Sobolev-type inequalities for a three-term power-law potential in three dimensions

(a) A particle in three dimensions has H = −∇² + V with V = r²/4 + r/4 − 1/r (ħ²/2m = 1). E₀ is its lowest energy with angular momentum ℓ = 1. Bound E₀ from below by integrals over the classically allowed region.
(b) As in (a), with V = 2r² + r/4 − 1/r.
(c) As in (a), with V = 4r² + r/4 − 1/r.

Bounds are rounded outwards (lower ones down, upper ones up), and integrals are rounded up. Gaps and percentages come from the rounded numbers as printed.

(a) Writing ψ = rYf(r), with Y a spherical harmonic, makes f a radial function in 5 dimensions, with ∇²f = f″ + 4f′/r and weight r⁴.

On the line, a well −v binds with energy at most κ², where κ^(2p − 1) = Cₚ∫vᵖ, C₁ = 1/2, C₂ = 3/16 and C₃ = 5/36 (Keller's sharp form of Sobolev's inequality). In the variable ln r, H ≥ μ says that the well r²(μ − V) binds with κ ≤ 3/2. V increases, so for μ = V(R) it is enough that Cₚ∫r^(2p − 1)(μ − V)ᵖ dr over (0, R) is at most (3/2)^(2p − 1).

With r = Rs, μ − V = a(1 − s²) + b(1 − s) + k(1/s − 1), where a = R²/4, b = R/4 and k = 1/R. Let Iₚ = ∫r^(2p − 1)(μ − V)ᵖ over (0, R).

I₁ = R²(a/4 + b/6 + k/2) = R⁴/16 + R³/24 + R/2. At R = 2.15, with each term rounded up, that is at most 1.336 + 0.415 + 1.075 = 2.826, within the allowed 3, so E₀ ≥ (1/4)·2.15² + (1/4)·2.15 − 1/2.15 = 84487/68800 > 1.228.

I₂ = R⁴(a²/24 + 11ab/210 + ak/10 + b²/60 + bk/15 + k²/12) = R⁸/384 + 11R⁷/3360 + R⁶/960 + R⁵/40 + R⁴/60 + R²/12. At R = 2.74, with each term rounded up, that is at most 8.28 + 3.8 + 0.45 + 3.87 + 0.94 + 0.63 = 17.97, within the allowed 18, so E₀ ≥ (1/4)·2.74² + (1/4)·2.74 − 1/2.74 > 2.196.

I₃ = R⁶(a³/120 + 71a²b/4620 + 11a²k/420 + ab²/105 + abk/30 + 9ak²/280 + b³/504 + 3b²k/280 + 3bk²/140 + k³/60) = R¹²/7680 + 71R¹¹/295680 + R¹⁰/6720 + 269R⁹/161280 + R⁸/480 + 3R⁷/4480 + 9R⁶/1120 + 3R⁵/560 + R³/60. At R = 2.65, with each term rounded up, that is at most 15.62 + 10.87 + 2.55 + 10.75 + 5.07 + 0.62 + 2.79 + 0.71 + 0.32 = 49.3, within the allowed 2187/40, so E₀ ≥ (1/4)·2.65² + (1/4)·2.65 − 1/2.65 > 2.040.

Upper bound. The mean energy of any trial state is at least E₀. The state f = e^(−a²r²/2) has ⟨rⁿ⁺²⟩/⟨rⁿ⟩ = (n + 5)/(2a²) and ⟨r⟩ = 8/(3√π·a), and kinetic energy 5a²/2. So ⟨H⟩ = 5a²/2 + 5/(8a²) + 2/(3√π·a) − 4a/(3√π), which has a minimum near a = 0.786, and a = 4/5 gives E₀ ≤ 8/5 + 125/128 + 5/(6√π) − 16/(15√π) < 2.445.

So 2.196 ≤ E₀ ≤ 2.445, a gap of 16% of the kinetic energy (1.55). Numerically (uncertified) E₀ ≈ 2.4375. On the same scale the lower bounds 1.228, 2.196 and 2.040 miss it by 78%, 16% and 26%, and the upper by 0.48%.

(b) With r = Rs, μ − V = a(1 − s²) + b(1 − s) + k(1/s − 1), where a = 2R², b = R/4 and k = 1/R.

I₁ = R²(a/4 + b/6 + k/2) = R⁴/2 + R³/24 + R/2. At R = 1.4, with each term rounded up, that is at most 1.921 + 0.115 + 0.7 = 2.736, within the allowed 3, so E₀ ≥ 2·1.4² + (1/4)·1.4 − 1/1.4 = 2489/700 > 3.555.

I₂ = R⁴(a²/24 + 11ab/210 + ak/10 + b²/60 + bk/15 + k²/12) = R⁸/6 + 11R⁷/420 + R⁶/960 + R⁵/5 + R⁴/60 + R²/12. At R = 1.72, with each term rounded up, that is at most 12.77 + 1.17 + 0.03 + 3.02 + 0.15 + 0.25 = 17.39, within the allowed 18, so E₀ ≥ 2·1.72² + (1/4)·1.72 − 1/1.72 > 5.765.

I₃ = R⁶(a³/120 + 71a²b/4620 + 11a²k/420 + ab²/105 + abk/30 + 9ak²/280 + b³/504 + 3b²k/280 + 3bk²/140 + k³/60) = R¹²/15 + 71R¹¹/4620 + R¹⁰/840 + 16901R⁹/161280 + R⁸/60 + 3R⁷/4480 + 9R⁶/140 + 3R⁵/560 + R³/60. At R = 1.68, with each term rounded up, that is at most 33.7 + 4.63 + 0.22 + 11.18 + 1.06 + 0.03 + 1.45 + 0.08 + 0.08 = 52.43, within the allowed 2187/40, so E₀ ≥ 2·1.68² + (1/4)·1.68 − 1/1.68 = 71788/13125 > 5.469.

Upper bound. The state f = e^(−a²r²/2) has ⟨rⁿ⁺²⟩/⟨rⁿ⟩ = (n + 5)/(2a²) and ⟨r⟩ = 8/(3√π·a), and kinetic energy 5a²/2. So ⟨H⟩ = 5a²/2 + 5/a² + 2/(3√π·a) − 4a/(3√π), which has a minimum near a = 1.24, and a = 5/4 gives E₀ ≤ 125/32 + 16/5 + 8/(15√π) − 5/(3√π) < 6.467.

So 5.765 ≤ E₀ ≤ 6.467, a gap of 18% of the kinetic energy (3.86). Numerically (uncertified) E₀ ≈ 6.4618. On the same scale the lower bounds 3.555, 5.765 and 5.469 miss it by 75%, 18% and 26%, and the upper by 0.13%.

(c) With r = Rs, μ − V = a(1 − s²) + b(1 − s) + k(1/s − 1), where a = 4R², b = R/4 and k = 1/R.

I₁ = R²(a/4 + b/6 + k/2) = R⁴ + R³/24 + R/2. At R = 1.2, with each term rounded up, that is at most 2.074 + 0.072 + 0.6 = 2.746, within the allowed 3, so E₀ ≥ 4·1.2² + (1/4)·1.2 − 1/1.2 = 392/75 > 5.226.

I₂ = R⁴(a²/24 + 11ab/210 + ak/10 + b²/60 + bk/15 + k²/12) = 2R⁸/3 + 11R⁷/210 + R⁶/960 + 2R⁵/5 + R⁴/60 + R²/12. At R = 1.46, with each term rounded up, that is at most 13.77 + 0.75 + 0.02 + 2.66 + 0.08 + 0.18 = 17.46, within the allowed 18, so E₀ ≥ 4·1.46² + (1/4)·1.46 − 1/1.46 > 8.206.

I₃ = R⁶(a³/120 + 71a²b/4620 + 11a²k/420 + ab²/105 + abk/30 + 9ak²/280 + b³/504 + 3b²k/280 + 3bk²/140 + k³/60) = 8R¹²/15 + 71R¹¹/1155 + R¹⁰/420 + 67589R⁹/161280 + R⁸/30 + 3R⁷/4480 + 9R⁶/70 + 3R⁵/560 + R³/60. At R = 1.43, with each term rounded up, that is at most 39 + 3.15 + 0.09 + 10.48 + 0.59 + 0.01 + 1.1 + 0.04 + 0.05 = 54.51, within the allowed 2187/40, so E₀ ≥ 4·1.43² + (1/4)·1.43 − 1/1.43 > 7.837.

Upper bound. The state f = e^(−a²r²/2) has ⟨rⁿ⁺²⟩/⟨rⁿ⟩ = (n + 5)/(2a²) and ⟨r⟩ = 8/(3√π·a), and kinetic energy 5a²/2. So ⟨H⟩ = 5a²/2 + 10/a² + 2/(3√π·a) − 4a/(3√π), which has a minimum near a = 1.46, and a = 23/16 gives E₀ ≤ 2645/512 + 2560/529 + 32/(69√π) − 23/(12√π) < 9.186.

So 8.206 ≤ E₀ ≤ 9.186, a gap of 18% of the kinetic energy (5.36). Numerically (uncertified) E₀ ≈ 9.1753. On the same scale the lower bounds 5.226, 8.206 and 7.837 miss it by 74%, 18% and 25%, and the upper by 0.20%.